A one-dimensional complex A₂B with contact forces

The real line holds two bosons A of mass 1 and charge −1 and one particle B of mass 2 and charge 1. H = Σpᵢ²/2mᵢ + Σgᵢⱼδ(xᵢ − xⱼ) over three pairs (ħ = 1), with the charges' products g(AA) = 1 and g(AB) = −1. Is A₂B stable, and where is the bottom E of its spectrum?

Decimal bounds, including those on the margin of stability, are rounded outwards (lower ones down, upper ones up). Percentages come from the printed bounds.

A pair of reduced mass μ has the cusp exp(−κ|x|), with κ = −μg: κ(AA) = −1 × 1/2 = −1/2 and κ(AB) = 1 × 2/3 = 2/3. So AB is bound at −½ × 2/3 × 1 = −1/3.

Hall–Post: the internal kinetic energy is the sum of the pairs' relative ones with weights (mᵢ + mⱼ)/4, and each weight divides that pair's energy. Dropping the AA repulsion leaves E ≥ −2 × (1/3)/(3/4) = −8/9 ≥ −0.8889.

Barta: E is at least the least Hψ/ψ of any positive ψ. The product ψ of the three cusps cancels every δ, and decays in each gap at the rate a = Σκ of the pairs spanning it. With vᵢ = −∂ᵢ ln ψ/mᵢ, the two orderings up to reflection have
ordering | a | v | Hψ/ψ = −Σ½mv² | probability
AAB | 1/6, 4/3 | −1/6, −7/6, 2/3 | −1/72 − 49/72 − 4/9 = −41/36 | 1/5
ABA | 1/6, 1/6 | −1/6, 0, 1/6 | −1/72 − 1/72 = −1/36 | 4/5
The least value, in AAB, proves E ≥ −41/36 ≥ −1.1389. The probabilities go as 1/Πa, halved for ABA with no separate mirror image, and averaging gives E ≤ −1/4 = −0.2500.

The v need not be a gradient. Squaring ∂ᵢ + mᵢvᵢ proves E ≥ −max Σ½mv² whenever the separation speeds of two neighbours, before and after their exchange, add up to at least −2g: −2 for AA and 2 for AB. The optimum rounds to this, with v reversed and negated in mirror images.
ordering | v | Σ½mv²
AAB | 0, −0.85, 0.42 | 0.53765
ABA | −0.73, 0, 0.73 | 0.5329
In AAB, for instance, AA has 2 × (−0.85) = −1.7 and AB has 1.27 + 0.73 = 2 with ABA. Hence E ≥ −0.53765.

For an upper bound, let the rate in a gap depend freely on the two groups that it separates: a = 0.43 for A–AB and 1.2 for B–A₂.
ordering | probability | v | Σ½mv² | contacts Σga
AAB | 0.4175 | −0.43, −0.77, 0.6 | 0.7489 | 0.43 − 1.2 = −0.77
ABA | 0.5825 | −0.43, 0, 0.43 | 0.1849 | −0.43 − 0.43 = −0.86
The unrounded entries give E ≤ −0.4020, and sums of 3, 8 and 24 such functions, with identical particles told apart and then symmetrized, give −0.4292, −0.4350 and −0.4363 (0.59 s).

Against E ≤ −0.4363, relative gaps are 104% for Hall–Post, 161% for Barta and 23% for the unrounded v, whose bound is −0.5359 (8 ms). Dropping the AA repulsion lowers that to −0.687. Uncertified, the optimum's multipliers (and the trial state) give probability 0.366 (0.511) to ABA and 0.634 (0.489) to AAB, while ⟨δ⟩ is under 0.01 (0.14) for AA and 0.54 (0.51) for AB.

Thresholds are −1/3 for A + AB and 0 for B + A₂. So A₂B is stable, by at least 0.1029 and at most 0.2026, against A + AB.